Boundary terms in a cluster bound for the Hubbard model with exchange on a chain with four-rings and four sites per cell at n = 1/2

Spin-½ electrons move on an infinite one-dimensional lattice with sites A, B, C and D in each cell. Each cell's bonds, with the far end's cell offset in brackets, are of four types:
  α: A–B
  β: A–C, A–C(1)
  γ: C–D
  δ: A–B(1), B–A(1)
Coordination numbers are 5 for A, 3 for B and C, and 1 for D.

  H = Σ_bonds [−t T_ij + J S_i·S_j] + Σ_sites U d_i,

with T_ij = Σ_σ (c†_iσ c_jσ + h.c.), n_i = n_i↑ + n_i↓, d_i = n_i↑ n_i↓ and S_i the spin at i. Here t = 1, J = 0.5 and U = 2. There are n = 1/2 electrons per site, or 2 per cell, and e is the ground-state energy per site.

Take the cluster A0 B0 A1 C1 D1, with sites numbered 1 to 5 in that order. Sites are named by position, so B1 is site B of cell 1. Which equalities between the means of equivalent operators raise its lower bound on e most, starting from equal weights?

Bounds are rounded outwards (lower ones down, upper ones up). Gaps and percentages come from the printed numbers.

Averaging a ground state over the lattice's symmetries keeps its energy and gives equivalent terms equal means. So if a cluster operator h has the same total coefficient, for each type of term, as one cell of H − μ Σ n_i, then 4e − 2μ = ⟨h⟩, which is at least the lowest level λ of h over all sectors of particle number and Sᶻ. Each bound has its own best μ, and a cluster's means refer to a mixture of the lowest states of h with the right density. The cluster has the bonds α 12, β 14 34, γ 45, δ 23. Equal weights give
  h = −(T_12 + T_14 + T_34 + T_45) − 2 T_23 + (d_1 + d_3) + 2(d_2 + d_4 + d_5) + 0.5(S_1·S_2 + S_1·S_4 + S_3·S_4 + S_4·S_5) + S_2·S_3 − μ[0.5(n_1 + n_3) + (n_2 + n_4 + n_5)],
and e ≥ −1.4301 at μ ≈ −0.83. The largest sector has 100 states. Some of the means that should agree are (uncertified)
  d_1 0.023, d_3 0.134;
  T_14 0.786, T_34 0.722;
  n_1 0.364, n_3 0.820.

Upper bounds come from trial states. Uncorrelated sites, filled at random so as to minimize just the on-site terms, have energy 0. A Hartree–Fock state in a doubled cell (local spins up to 0.11, hardly any net spin) gives e ≤ −0.9844. Matrix-product states of bond dimension 16, 40 and 100 give e ≤ −0.9945, −1.0091 and −1.0151. A gap is the distance from a lower bound to −1.0151, relative to the energy 1.0151 gained over the uncorrelated sites.

If operators F and G are equivalent in the lattice, a multiple of F − G may be added to h, and the best one forces ⟨F⟩ = ⟨G⟩. We write R_kij = c†_k↑ c†_k↓ (c_i↓ c_j↑ + c_j↓ c_i↑) + h.c. For the five types of operator whose means disagree most, among simple ones on up to three orbitals, imposing just the most violated relation gives
  n_3 − n_1, with mean 0.456: e ≥ −1.3946;
  n_3 T_14 − n_1 T_34, with mean 0.383: e ≥ −1.4080;
  n_3 T_15 − n_1 T_35, with mean 0.381: e ≥ −1.4135;
  T_15 − T_35, with mean 0.349: e ≥ −1.4189;
  n_3 T_45 − n_1 T_45, with mean 0.335: e ≥ −1.4025.
Each step below makes such trials and keeps the best, reoptimizing all coefficients. An arrow is a translation, and ~ another symmetry.
step | F | G | their sites | ⟨F⟩, ⟨G⟩ before | both after | lower bound | its rise as a share of the starting gap
1 | n_3 | n_1 | A1 → A0 | 0.820, 0.364 | 0.680 | −1.3946 | 8.6%
2 | n_3 T_15 | n_1 T_35 | A1 A0 D1 ~ A0 A1 D1 | 0.379, −0.076 | 0.057 | −1.3804 | 3.4%
3 | T_14 | T_34 | A0 C1 ~ A1 C1 | 0.780, 0.744 | 0.763 | −1.3796 | 0.2%
4 | S_3·S_4 | S_1·S_4 | A1 C1 ~ A0 C1 | −0.062, −0.074 | −0.063 | −1.3794 | 0.05%
5 | d_3 | d_1 | A1 → A0 | 0.054, 0.049 | 0.053 | −1.3791 | 0.1%
6 | R_134 | R_314 | A0 A1 C1 ~ A1 A0 C1 | 0.183, 0.180 | 0.181 | −1.3791 | 0%

Steps 2 and 6 bring in operators that h did not contain. Rounded to three decimals, the final certificate, at μ = −0.675, adds to h
  0.631(n_3 − n_1) + 0.009(n_3 T_15 − n_1 T_35) + 0.16(T_14 − T_34) + 0.162(S_3·S_4 − S_1·S_4) + 0.486(d_3 − d_1) + 0.084(R_134 − R_314).
With 0, 1, 2, … electrons the lowest levels are about 0.00, −2.11, −4.166, −4.166, −4.155, −3.66, −3.04, −0.07, 3.27, 8.27, 13.40. The proved minimum gives e ≥ [−4.1664 − 0.675 × 2]/4 = −1.3791.

Optimizing the weights of H's terms imposes 4 relations and gives −1.3791. Whole families, with P_ij = c†_i↑ c†_i↓ c_j↓ c_j↑ + h.c., X_ij = Σ_σ (c†_iσ c_jσ + h.c.) n_i,−σ, Y_ij = Σ_σ (c†_iσ c_jσ + h.c.)(n_i,−σ − n_j,−σ)² and S_ij = ½ c†_i σ c_j + h.c. (σ being the Pauli matrices), add next to nothing to that. The trials were of R_kij, S_k·S_ij, X_ij, n_k T_ij, P_ij, Y_ij, n_k n_i n_j, n_k S_i·S_j, T_ij, n_i n_j, S_i·S_j, n_i d_j, d_i d_j, d_k T_ij and d_k S_i·S_j, alone and in combination.

The gap 0.3640 of the best bound splits among the terms of H by the difference of their uncertified means:
term | coefficient per site | mean in the bound | in the best trial state | part of the gap
d_i on A | 0.5 | 0.0527 | 0.0679 | 0.0076
d_i on B | 0.5 | 0.0694 | 0.0153 | −0.0271
d_i on C | 0.5 | 0.0321 | 0.0648 | 0.0164
T_ij on α bonds | −0.25 | 1.1238 | 0.7142 | 0.1024
S_i·S_j on α bonds | 0.125 | −0.1417 | −0.0577 | 0.0105
T_ij on γ bonds | −0.25 | 0.6508 | 0.9187 | −0.0670
S_i·S_j on γ bonds | 0.125 | −0.0271 | −0.0958 | −0.0086
T_ij on δ bonds | −0.5 | 1.1238 | 0.5190 | 0.3024
S_i·S_j on δ bonds | 0.25 | −0.1417 | −0.0295 | 0.0281
Three smaller terms, not listed, make up −0.0008. These approximate parts add up to 0.3639.

Result: −1.3791 ≤ e ≤ −1.0151, a gap of 36%. The lower bound comes from step 6, as worked above. The best mean-field energy found, −0.9844, is too high by 0.0307 to 0.3947.